Umbrella motion of nitryl chloride

Let x measure the pyramidal distortion at N in nitryl chloride (SMILES O=[N+]([O-])Cl), as mass-weighted distance from planarity along a relaxed path, in units of 1.1 √u Å. In cm⁻¹, on the whole line,

H = −13.9 d²/dx² + V, V = 8680x² − 1760x⁴ + 150x⁶.

V (with its sixth-order term set by hand, so that it rises far out) was fitted to MP2/def2-TZVPP energies for |x| ≤ 1.4 (rms error 40 cm⁻¹); the rounded numbers define H. Bound the lowest even and odd levels, E₀ and E₁, and their difference δ. All claims are about this model, not about experiment.

Bounds, including derived ones and any figure marked "at most", are rounded outwards (lower ones down, upper ones up). Widths, ratios and the percentage come from the printed numbers.

V has a single minimum, at x = 0, with harmonic quantum 694.7. A tangent to V as a function of x² is an oscillator that lies under it:

V ≈ −0.3 + 3517.39x² + (0.01 + 150x²)(x² − 5.8667)².

Dropping the last term gives E₀ ≥ 220, from −0.3 + √(13.9·3517.39). That falls short of the best upper bound below by 36% of the zero-point energy, 345.2. The tangent at x² = 5.8667 gives E₁ ≥ 663, from −0.3 + 3√(13.9·3517.39).

Bazley and Fox keep part of what was dropped: R² ≥ RPR for any projector P. For that take

V = −6553.6 + 4584x² + (160 + 150x²)(x² − 6.4)².

Its oscillator has states |n⟩ at −6553.6 + 252.423(2n + 1), and R = x² − 6.4 has ⟨n|R|n⟩ = 0.02753(2n + 1) − 6.4 and ⟨n + 2|R|n⟩ = 0.02753√((n + 1)(n + 2)). The rest of V is 160R² + 150(xR)². With P on the first N states of a given parity (in the last square, on x times those), only finitely many levels move. For N = 1, R|0⟩ = −6.372|0⟩ + 0.03894|2⟩ and xR|1⟩ = −1.048|0⟩ − 1.463|2⟩ + 0.02238|4⟩, so the even block is

[360.98, 190.35, −3.52; 190.35, −4970.15, −4.91; −3.52, −4.91, −4281.71],

with lowest eigenvalue at least −4977; the first unmoved even level is −3272. The smaller of the two bounds E₀, and is still below the tangent bound. Upper ends in the table are Ritz values in the same N + 2 states.

N | E₀ | E₁ | δ | width/final δ | time
1 | [−4977, 346] | [−4495, 1032] | [−4841, 6009] | 16 | 10 ms
2 | [−3707, 346] | [−3241, 1032] | [−3587, 4739] | 12 | 10 ms
3 | [−2481, 346] | [−2026, 1032] | [−2372, 3513] | 8.6 | 10 ms
4 | [−1312, 346] | [−855, 1032] | [−1201, 2344] | 5.2 | 10 ms
5 | [−265, 346] | [225, 1032] | [−121, 1297] | 2.1 | 10 ms
6 | [345.224040, 345.224066] | [1031.36853, 1031.36895] | [686.14446, 686.14491] | 6.6×10⁻⁷ | 10 ms
7 | [345.22406506, 345.22406552] | [1031.3689373, 1031.3689432] | [686.14487, 686.14488] | 1.5×10⁻⁸ | 10 ms
8 | [345.224065498, 345.224065513] | [1031.36894295, 1031.36894315] | [686.14487, 686.14488] | 1.5×10⁻⁸ | 10 ms

The two brackets separate at N = 6. At N = 4 the lower bound on E₀ is off by at most 1700 and the upper one by at most 0.78. The last row also gives E₂ in [1708.8282, 1708.8283] and E₃ in [2377.4398, 2377.4401]. So the fundamental of nitryl chloride is 0.9877 times the harmonic one, and the next spacing, in [677.45925, 677.45936], is provably smaller than δ.

With the same V and other masses, and R chosen afresh for each:

change | kinetic coefficient | N | E₀ | δ | lower end/686.14487
half the mass | 27.8 | 8 | [486.965, 486.966] | [965.25, 965.26] | 1.41
a quarter of the mass | 55.6 | 8 | [686.147, 686.148] | [1354.7, 1354.8] | 1.97

Gaps and ratios use the printed bounds unless stated. Intermediate decimals and uncertified values are each rounded from full precision. The final bounds are the row N = 8, and the worked block is the row N = 1.